The ground-state spin of Ni₁₆ as a ring of 16 with second-neighbour bonds

All 16 sites are Ni²⁺ (s = 1). H = Σ J Sᵢ·Sⱼ over 32 bonds (model values, cm⁻¹):
J = 20 on 1–3, 1–15, 2–4, 2–16, 3–5, 4–6, 5–7, 6–8, 7–9, 8–10, 9–11, 10–12, 11–13, 12–14, 13–15, 14–16
J = 4 on 1–2, 1–16, 2–3, 3–4, 4–5, 5–6, 6–7, 7–8, 8–9, 9–10, 10–11, 11–12, 12–13, 13–14, 14–15, 15–16
Without diagonalizing, which total spin from 0 to 16 has the least energy E(S)? M is the total Sᶻ.

Bounds are rounded outwards (lower ones down, upper ones up). Differences and the percentage come from the printed bounds.

Lieb–Mattis fails on the loop 1–2–3–1, with its 3 antiferromagnetic bonds. A best collinear state turns 2, 3, 6, 7, 10, 11, 14, 15 down and frustrates 1–16, 2–3, 4–5, 6–7, 8–9, 10–11, 12–13, 14–15, for an energy −384 + 2×32 = −320 and |M| = 0. A matrix-product state certifies E(0) ≤ −454.16. Any sector with a lower bound above that is out.

Split H − 48M into solvable pieces and their symmetry images, whose minima add up to a lower bound. S(A) sums the spins on the sites A, and a ⊗ b → c gives the sizes of two spins and of their sum. M′ is a piece's own M:
  18 S₁·S₃ − 18M′ is least at 1 ⊗ 1 → 0: 18×(−2) − 18×0 = −36 [16 images]
  S(1,2,3)² − 4M′ is least at spin 1: 2 − 4×1 = −2 [16 images]
Bonds in several pieces get their full J: 2×2 = 4 on 1–2; 18 + 2 = 20 on 1–3 (and bonds equivalent by symmetry). The pieces' fields total 2×18 + 3×4 = 48 on every site. Subtract the squares' s(s+1) terms, 96. The sum is −16×36 − 16×2 − 96 = −704, so at M = S, E(S) ≥ −704 + 48S. That reaches −454.16 at S ≈ 5.21, and excludes S ≥ 6.

A moment bound minimizes ⟨H⟩ requiring only ⟨O†O⟩ ≥ 0 for spin polynomials O of a given degree (at degree 3, scalars and vectors on connected sites), and that S² acts as S(S+1) in the moments used. Optimality adds two facts about a sector's lowest state: ⟨[H, Sᵢ·Sⱼ×Sₖ]⟩ = 0, and ⟨[O, [H, O]]⟩ ≥ 0 for O = Σ c Sᵢ·Sⱼ. Certified bounds on E(S) (costs are for S = 0), with a dash where one wasn't run:
S | multiplets | degree 1 (8 moments, <0.1 s) ≥ | degree 2 (284, 0.4 s) ≥ | + optimality (284, 0.7 s) ≥ | + degree 3 (1324, 5 s) ≥ | trial ≤
0 | 227,475 | −640.01 | −459.47 | −457.89 | −455.20 | −454.16
1 | 625,992 | −634.51 | −452.21 | −450.73 | −447.50 | −442.22
2 | 877,320 | −623.51 | −438.53 | – | – | –
3 | 945,504 | −607.01 | −418.74 | – | – | –
4 | 854,880 | −585.01 | −392.80 | – | – | –
5 | 669,240 | −557.51 | −360.66 | – | – | –
The spins not listed are already excluded.

Degree 1 removes none; degree 2 removes S = 1 to 5. E(0) is enclosed to 1.04 cm⁻¹ (0.23% of 454.16). So the ground state has S = 0, as the collinear state suggests. The lowest level of another spin lies between −447.5 + 454.16 = 6.66 and −442.22 + 455.2 = 12.98 cm⁻¹ higher.

Uncertified, symmetrized ⟨Sᵢ·Sⱼ⟩ at S = 0 in the last relaxation (trial state in brackets), for one bond of each symmetry class: −0.03 (−0.02) on 1–2, −1.42 (−1.41) on 1–3.